Casimir bounds for a Heisenberg magnet on a tree of ten sites

Site i has spin sᵢ and spin vector Sᵢ (ħ = 1). Enclose the lowest eigenvalue E₀ of
  (a) H = S₁·S₂ + S₂·S₃ + S₃·S₄ + S₃·S₅ + S₅·S₆ + S₆·S₇ + S₇·S₈ + S₈·S₉ + S₉·S₁₀, with all spins 1/2
  (b) H = S₁·S₂ + 4S₂·S₃ + S₃·S₄ + S₃·S₅ + S₅·S₆ + 4S₆·S₇ + S₇·S₈ + S₈·S₉ + S₉·S₁₀, with all spins 1/2
  (c) H = S₁·S₂ + 2S₂·S₃ + S₃·S₄ + 2S₃·S₅ + S₅·S₆ + S₆·S₇ + 2S₇·S₈ + S₈·S₉ + 2S₉·S₁₀, with all spins 1

Bounds are rounded outwards (lower ones down, upper ones up). Percentages come from the rounded numbers as printed.

(a) Giving each term its own lowest eigenvalue, E₀ ≥ −27/4. Larger blocks can do better, and the addition of angular momenta solves some of them.

If the spins of two groups of sites add up to p ≥ q, the scalar product of their spin vectors is at least −q(p + 1). Allowing stars (a site with some of its neighbours), write H as the sum of the left sides in
  S₁·S₂ ≥ −(1/2)·(3/2) = −3/4
  S₉·S₁₀ ≥ −3/4
  S₃·(S₂ + S₄ + S₅) ≥ −(1/2)·(5/2) = −5/4
  S₆·(S₅ + S₇) ≥ −(1/2)·2 = −1
  S₈·(S₇ + S₉) ≥ −1
So E₀ ≥ −19/4 = −4.75.

For an upper bound, take 4a + 2b − c + d, where a = (1,2)(3,4)(5,6)(7,8)(9,10), b = (1,2)(3,4)(5,10)(6,7)(8,9), c = (1,2)(3,4)(5,7)(6,9)(8,10), d = (1,2)(3,5)(4,6)(7,8)(9,10) are products of singlets (↑↓ − ↓↑)/√2. Between two of them, Sᵢ·Sⱼ is −3/4 or 3/4 times the overlap if their bonds link i to j in an odd or even number of steps, and otherwise 0. So
  ⟨a|H|a⟩ = (3/4)(−1 − 1 − 1 − 1 − 1) = −15/4
  ⟨a|b⟩ = 1/4, ⟨a|H|b⟩ = (3/16)(−1 − 1 − 1 − 1 − 1 − 1 − 1) = −21/16
  ⟨a|c⟩ = 1/4, ⟨a|H|c⟩ = (3/16)(−1 − 1 − 1 + 1 − 1 + 1 − 1) = −9/16
  ⟨a|d⟩ = 1/2, ⟨a|H|d⟩ = (3/8)(−1 − 1 − 1 − 1 − 1 − 1) = −9/4
  ⟨b|H|b⟩ = (3/4)(−1 − 1 − 1 − 1) = −3
  ⟨b|c⟩ = 1/4, ⟨b|H|c⟩ = (3/16)(−1 − 1 + 1 − 1 − 1 − 1 + 1) = −9/16
  ⟨b|d⟩ = 1/8, ⟨b|H|d⟩ = (3/32)(−1 − 1 − 1 − 1 − 1 − 1 − 1 − 1) = −3/4
  ⟨c|H|c⟩ = (3/4)(−1 − 1) = −3/2
  ⟨c|d⟩ = 1/8, ⟨c|H|d⟩ = (3/32)(−1 − 1 − 1 − 1 + 1 − 1 + 1 − 1) = −3/8
  ⟨d|H|d⟩ = (3/4)(−1 − 1 − 1 − 1) = −3
and ⟨H⟩ = [16·(−15/4) + 16·(−21/16) − 8·(−9/16) + 8·(−9/4) + 4·(−3) − 4·(−9/16) + 4·(−3/4) − 3/2 − 2·(−3/8) − 3]/[16 + 16·(1/4) − 8·(1/4) + 8·(1/2) + 4 − 4·(1/4) + 4·(1/8) + 1 − 2·(1/8) + 1] = −444/109 ≤ −4.0733.

Hence −4.75 ≤ E₀ ≤ −4.0733, a gap of 17% of the trial energy's depth below the spectrum's mean (at 0). Numerically (uncertified) E₀ ≈ −4.2328, so the lower bound has 76% of the slack.

(b) Term by term, E₀ ≥ −45/4.

Allowing stars, write H as the sum of the left sides in
  2S₂·S₃ ≥ −2·(1/2)·(3/2) = −3/2
  2S₆·S₇ ≥ −3/2
  S₂·(S₁ + S₃) ≥ −1
  S₃·(S₂ + S₄ + S₅) ≥ −5/4
  S₆·(S₅ + S₇) ≥ −1
  S₇·(S₆ + S₈) ≥ −1
  S₉·(S₈ + S₁₀) ≥ −1
The shared terms add up: 2 + 1 + 1 = 4 for S₂·S₃, S₆·S₇. So E₀ ≥ −33/4 = −8.25.

For an upper bound, take 2a − 2b − c − d, where a = (1,4)(2,3)(5,8)(6,7)(9,10), b = (1,4)(2,3)(5,10)(6,7)(8,9), c = (1,2)(3,4)(5,8)(6,7)(9,10), d = (1,4)(2,3)(5,6)(7,8)(9,10). So
  ⟨a|H|a⟩ = (3/4)(−4 − 4 − 1) = −27/4
  ⟨a|b⟩ = −1/2, ⟨a|H|b⟩ = (−3/8)(−4 − 4 − 1 − 1) = 15/4
  ⟨a|c⟩ = −1/2, ⟨a|H|c⟩ = (−3/8)(−1 − 4 − 1 − 4 − 1) = 33/8
  ⟨a|d⟩ = −1/2, ⟨a|H|d⟩ = (−3/8)(−4 − 1 − 4 − 1 − 1) = 33/8
  ⟨b|H|b⟩ = (3/4)(−4 − 4 − 1) = −27/4
  ⟨b|c⟩ = 1/4, ⟨b|H|c⟩ = (3/16)(−1 − 4 − 1 − 4 − 1 − 1) = −9/4
  ⟨b|d⟩ = 1/4, ⟨b|H|d⟩ = (3/16)(−4 − 1 − 4 − 1 − 1 − 1) = −9/4
  ⟨c|H|c⟩ = (3/4)(−1 − 1 − 4 − 1) = −21/4
  ⟨c|d⟩ = 1/4, ⟨c|H|d⟩ = (3/16)(−1 − 4 − 1 − 1 − 4 − 1 − 1) = −39/16
  ⟨d|H|d⟩ = (3/4)(−4 − 1 − 1 − 1) = −21/4
and ⟨H⟩ = [4·(−27/4) − 8·(15/4) − 4·(33/8) − 4·(33/8) + 4·(−27/4) + 4·(−9/4) + 4·(−9/4) − 21/4 + 2·(−39/16) − 21/4]/[4 − 8·(−1/2) − 4·(−1/2) − 4·(−1/2) + 4 + 4·(1/4) + 4·(1/4) + 1 + 2·(1/4) + 1] = −1203/164 ≤ −7.3353.

Hence −8.25 ≤ E₀ ≤ −7.3353, a gap of 12% of the trial energy's depth below the spectrum's mean (at 0). Numerically E₀ ≈ −7.5117, so the lower bound has 81% of the slack.

(c) Term by term, E₀ ≥ −26.

Allowing stars, write H as the sum of the left sides in
  2S₉·S₁₀ ≥ −2·1·2 = −4
  S₂·(S₁ + S₃) ≥ −1·3 = −3
  S₃·(S₂ + S₄ + S₅) ≥ −1·4 = −4
  S₅·(S₃ + S₆) ≥ −3
  S₇·(S₆ + S₈) ≥ −3
  S₈·(S₇ + S₉) ≥ −3
Here 1 + 1 = 2 for S₂·S₃, S₃·S₅, S₇·S₈. So E₀ ≥ −20.

For an upper bound, take the state with
  S₂ + S₄ + S₅ (spin 3) and S₁ + S₃ + S₆ (spin 3) coupled to spin 0, with scalar product −12
  the singlets S₇·S₈ = S₉·S₁₀ = −2
In a group of sites at its largest spin p, Sᵢ acts as sᵢ/p times the group's spin, and an inner bond gives sᵢsⱼ. A bond between separate factors of the state gives ⟨Sᵢᶻ⟩⟨Sⱼᶻ⟩. This gives ⟨H⟩ = −4/3 + 2·(−4/3) − 4/3 + 2·(−4/3) − 4/3 + 2·(−2) + 2·(−2) = −52/3 ≤ −17.3333.

Hence −20 ≤ E₀ ≤ −17.3333, a gap of 15% of the trial energy's depth below the spectrum's mean (at 0).